Pairing of 23 active nucleons in orbits of a spherical Nilsson potential: quasi-spin bounds

Above a frozen core, the model keeps six levels (1f7/2, 1f5/2, 2p3/2, 2p1/2, 0j15/2, 0i11/2) at ε = 0, 3.3, 3.8, 5.2, 5.7, 6.1 MeV, with room for 4, 3, 2, 1, 8, 6 time-reversed pairs. Of the 23 nucleons, one in 0i11/2 stays unpaired (seniority 1), and its fixed energy 6.1 is left out. With p_j pairs in level j, and S₊ = Σ S_j₊ creating a pair in any state,
H = 6.6 p₂ + 7.6 p₃ + 10.4 p₄ + 11.4 p₅ + 12.2 p₆ − G S₊S₋, G = 0.4 MeV.
Bound the lowest energy E in this sector.

Bounds are rounded outwards (lower ones down, upper ones up), and the terms that go into them to the safe side. Gaps come from the printed numbers, unless stated otherwise.

Blocking leaves Ω = 4, 3, 2, 1, 8, 5 places for 11 pairs. The levels are quasi-spins 2, 3/2, 1, 1/2, 4, 5/2, with S_j₊S_j₋ = p_j(Ω_j − p_j + 1). The Fermi sea p = (4, 3, 2, 1, 1, 0) gives E ≤ 56.8 − 0.4·(4·1 + 3·1 + 2·1 + 1·1 + 1·8) = 49.6. The total quasi-spin is ≤ 23/2, so its Casimir gives S₊S₋ ≤ 11·13 = 143 and E ≥ 56.8 − 0.4·143 = −0.4. The state φ that attains 143 fills each level to 11/23, and has energy (11/23)·197.6 − 57.2 ≤ 37.31.

Schur complement. The state φ draws 11 of 23 places without replacement, so its energy variance is (11·12/22)·[2138.24/23 − (197.6/23)²] ≤ 114.939. Orthogonal to φ the quasi-spin is ≤ 21/2, so S₊S₋ ≤ 10·12 and H ≥ 56.8 − 0.4·120 = 8.8. With φ's energy rounded down, the lower root of (37.304 − E)(8.8 − E) = 114.939 gives E ≥ 5.21.

Pair vibrations (RPA). Close the lowest three levels, with nine pairs and energy 35. Let b = S_j₋/√Ω_j above and S_j₊/√Ω_j below. Then b†b is at most the number of excitations and [b, b†] ≤ 1, so Bogoliubov's sum of squares for true bosons, if stable, still bounds H from below. Give the bosons the coupling 0.11, and bound the other 0.29 of G by the Casimir. The modes solve
4/z + 3/(z − 6.6) + 2/(z − 7.6) + 1/(10.4 − z) + 8/(11.4 − z) + 5/(12.2 − z) = 1/0.11.
At z = 9.265 the left side is at most 0.4318 + 1.1258 + 1.2013 + 0.8811 + 3.7471 + 1.7036 < 1/0.11, so this chemical potential is stable, and the roots below that are ≤ 0.466, 6.951 and 8.414. Their shifts from the closed levels give the zero-point energy, and the two extra pairs count at the chemical potential, so E ≥ 35 + 2·9.265 − (0.466 − 0) − (6.951 − 6.6) − (8.414 − 7.6) − 0.29·143 ≥ 10.42.

Two-level pieces. Write H as a sum of five pieces, each with one step of the spectrum and a share of G, so that E is at least the sum of their minima. With q pairs above level k, a piece is tridiagonal in q, for two quasi-spins that Perron–Frobenius makes maximal.
k | piece | quasi-spins | q | lowest ≥
1 | 6.6 q − 0.156 S₊S₋ | 2, 19/2 | 7 to 11 | 29.803
2 | 1 q − 0.04 S₊S₋ | 7/2, 8 | 4 to 11 | 0.605
3 | 2.8 q − 0.132 S₊S₋ | 9/2, 7 | 2 to 11 | −3.815
4 | 1 q − 0.048 S₊S₋ | 5, 13/2 | 1 to 11 | −1.989
5 | 0.8 q − 0.024 S₊S₋ | 9, 5/2 | 0 to 5 | −2.467
Piece 1 has diagonal (31.38, 36.888, 43.02, 49.776, 57.156) and off-diagonal −0.156·(√384, √594, √600, √396). Shifted by −29.803, its pivots are 1.58, 1.16, 0.746, 0.411, 3.9 > 0.
Piece 2 has diagonal (1.64, 2.12, 2.76, 3.56, 4.52, 5.64, 6.92, 8.36) and off-diagonal −0.04·(√420, √792, √1050, √1152, √1080, √840, √462). Shifted by −0.605, its pivots are 1.04, 0.866, 0.691, 0.525, 0.402, 0.734, 4.48, 7.6 > 0.
Piece 5 has diagonal (−2.112, −1.48, −0.752, 0.072, 0.992, 2.008) and off-diagonal −0.024·(√440, √720, √810, √704, √420). Shifted by 2.467, its pivots are 0.355, 0.273, 0.196, 0.163, 0.969, 4.2 > 0.
Summing all five, E ≥ 22.13.

Barta. No off-diagonal element of H is positive, so E is at least the least local energy Hψ/ψ of any ψ > 0. With the amplitude Π x_j^p_j on each placement of the 11 pairs, Hψ/ψ = Σ 2ε_j p_j − G[11 + (Σ p_j/x_j)(Σ (Ω_j − p_j) x_j)]. For x = 1, 0.66, 0.63, 0.44, 0.38, 0.35, the five lowest of the 651 fillings p and the highest are
(4, 3, 2, 0, 2, 0): 57.8 − 0.4·(11 + 16.984·4.47) ≥ 23.03
(4, 3, 2, 1, 1, 0): 56.8 − 0.4·(11 + 16.625·4.41) ≥ 23.07
(4, 3, 0, 0, 4, 0): 65.4 − 0.4·(11 + 19.072·4.97) ≥ 23.08
(4, 3, 1, 0, 3, 0): 61.6 − 0.4·(11 + 18.028·4.72) ≥ 23.16
(4, 3, 0, 0, 3, 1): 66.2 − 0.4·(11 + 19.298·5) ≥ 23.20
(0, 3, 2, 1, 5, 0): 102.4 − 0.4·(11 + 23.151·6.89) ≥ 34.19
So E ≥ 23.03.

The projected BCS state (S₁₊ + 0.53 S₂₊ + 0.47 S₃₊ + 0.33 S₄₊ + 0.3 S₅₊ + 0.27 S₆₊)¹¹|blocked⟩/11! has a squared norm of about 0.0401, the t¹¹ coefficient of (1 + t)⁴ (1 + 0.2809 t)³ (1 + 0.2209 t)² (1 + 0.1089 t) (1 + 0.09 t)⁸ (1 + 0.0729 t)⁵. It has ⟨p⟩ ≈ 3.45, 1.88, 1.13, 0.383, 2.70, 1.45 and, from unrounded values, Σ 2ε_j⟨p_j⟩ ≤ 73.4634 and ⟨S₊S₋⟩ ≥ 119.0905, so E ≤ 73.4634 − 0.4·119.0905 ≤ 25.828. Barta's least and greatest local energies Hψ/ψ for a converged ψ > 0 (651 components, 30 ms) give 25.812 ≤ E ≤ 25.813, with ⟨p⟩ ≈ 3.45, 1.88, 1.13, 0.391, 2.67, 1.47. That upper bound is a gain of 23.787 MeV on the sea, of which this projected state misses 0.063%.

The column G = 0.4 gives the gap from each lower bound above to 25.813, as a share of that gain. The other two use their own gains, and retuned, unrounded bounds.
method | G = 0.1 | G = 0.4 | G = 1.6 | time
Casimir | 831% | 110% | 21% | <1 ms
Schur | 883% | 87% | 4.9% | <1 ms
bosons | 60% | 65% | 14% | 0.2 s
two-level pieces | 107% | 15% | 0.72% | 90 ms
Barta | 87% | 12% | 0.76% | 50 ms